Grand potential of free fermions on a two-dimensional net with coordination 3 and 5 at T = 1/4

The infinite net has sites A and B in each cell (r₁,r₂). The bonds are A–A(0,1), A–B, B–B(1,0), B–B(0,1) and their translates, where a bare letter means cell 0. Spinless fermions hop with the one-particle matrix h, whose elements are −1 on every bond, with site energies 0 on A and 2 on B measured from the chemical potential. With Boltzmann's constant 1, bound W = 1/2 − T ln 2 − Ω, where Ω is the grand potential per site.

Bounds are rounded outwards (lower ones down, upper ones up), and the gaps between them come from the printed numbers.

Over h's eigenvalues ε, Ω = ⟨ε⟩/2 − T⟨ln 2cosh(ε/2T)⟩. So W is the mean of g(x) = (1/4) ln cosh(2√x) over the spectrum of x = h². As a sum of T ln(1 + x/ν²) over Matsubara frequencies ν, g has derivatives of alternating sign. The absolute entries of h map the site weights (1, 2) to (4, 13), at most 13/2 times as much, so x ≤ 169/4.

Summing the squares in a row of hᵏ gives the diagonal of h²ᵏ.
At A, h²: 3×1² = 3; h⁴: 3² + 3×2² + 4×1² = 25; h⁶: 13² + 4×6² + 2×4² + 6×3² + 2² + 6×1² = 409; h⁸: 48² + 2×40² + 2×29² + 25² + 4×16² + 2×12² + 2×10² + 2×8² + 6×6² + 12×4² + 6×1² = 9865.
At B, h²: 2² + 5×1² = 9; h⁴: 9² + 4×4² + 7×2² + 6×1² = 179; h⁶: 36² + 2×24² + 2×23² + 13² + 4×12² + 6×6² + 2×4² + 14×3² + 6×1² = 4631; h⁸: 179² + 2×120² + 2×116² + 4×80² + 48² + 2×46² + 2×43² + 2×40² + 2×29² + 8×24² + 4×16² + 2×12² + 4×8² + 10×6² + 14×4² + 6×1² = 135235.

For k = 0, 1, …, the moments mₖ = ⟨xᵏ⟩ begin 1, 6, 102, 2520, 72550, 2250376, 72907452, 2431215716. The means of (169/4 − x)xᵏ begin 145/4, 303/2, 3579/2, 33920, 1629723/2, 22170934.

A Gauss, Radau or Lobatto rule replaces the spectrum by a few weighted nodes with the same moments up to order K, fixing none, one or both ends of x's range as nodes. The others are the roots of a polynomial that is orthogonal under the weight which vanishes at those ends. The rule integrates a Hermite interpolant of g, whose remainder has one sign, so rules with a node at 0 give lower bounds and the others upper bounds.
K = 1: Lobatto gives (145/169) g(0) + (24/169) g(169/4), so W ≥ 0.436.
   Gauss gives g(6), so W ≤ 1.052.
K = 2: Radau gives (11/17) g(0) + (6/17) g(17), so W ≥ 0.666.
   Radau gives 0.9522 g(606/145) + 0.04782 g(169/4) ≈ 0.8084 + 0.1471, so W ≤ 0.956.
K = 3: Lobatto gives 0.5544 g(0) + 0.4214 g(1193/101) + 0.02421 g(169/4) ≈ 0 + 0.651 + 0.074, so W ≥ 0.725.
   Gauss, from the roots of 11x² − 318x + 786, gives 0.8605 g(2.729) + 0.1395 g(26.18) ≈ 0.562 + 0.333, so W ≤ 0.895.
K = 4: Radau, from the roots of 393x² − 14855x + 87475, gives 0.4393 g(0) + 0.4784 g(7.297) + 0.08225 g(30.50) ≈ 0 + 0.563 + 0.213, so W ≥ 0.776.
   Radau, from the roots of 335337x² − 7667926x + 15492558, gives 0.8105 g(2.240) + 0.1768 g(20.63) + 0.01272 g(169/4) ≈ 0.467 + 0.371 + 0.039, so W ≤ 0.877.
K = 5: Lobatto, from the roots of x² − 32.404x + 158.85, gives 0.3932 g(0) + 0.4970 g(6.021) + 0.1029 g(26.38) + 0.006915 g(169/4) ≈ 0 + 0.524 + 0.246 + 0.021, so W ≥ 0.791.
   Gauss, from the roots of 115293x³ − 5495934x² + 58560077x − 81313554, gives 0.7174 g(1.629) + 0.2263 g(13.17) + 0.05632 g(32.87) ≈ 0.335 + 0.371 + 0.152, so W ≤ 0.858.

Gaps are relative to the last row's midpoint, W ≈ 0.829, and some odd K are skipped.
K | W ≥ | W ≤ | gap/W
6 | 0.806 | 0.851 | 5.4%
7 | 0.811 | 0.843 | 3.9%
8 | 0.818 | 0.840 | 2.7%
10 | 0.823 | 0.835 | 1.4%
12 | 0.8260 | 0.8316 | 0.68%
14 | 0.8273 | 0.8303 | 0.36%
16 | 0.8280 | 0.8296 | 0.19%
18 | 0.82835 | 0.82922 | 0.10%
20 | 0.82854 | 0.82902 | 0.058%
These rules and 20 exact moments took 0.2 s. The high-temperature series begins 3 − 34 + 896 − 1973360/63 ≈ −30458, with growing terms. At K = 8, knowing only x ≤ 169/2 gives W ≤ 0.841, and having no ceiling W ≤ 0.843, which multiply the gap by 1.0 and 1.1.

The derivatives of ½√x tanh(√x/2T) and of √x alternate too. At K = 20, the first gives the energy −0.4738 ≤ ⟨H − μN⟩ ≤ −0.4711 per site, hence for the entropy s = (⟨H − μN⟩ − Ω)/T, 0.112 ≤ s ≤ 0.125. The second gives −0.493 ≤ Ω ≤ −0.478 at T = 0.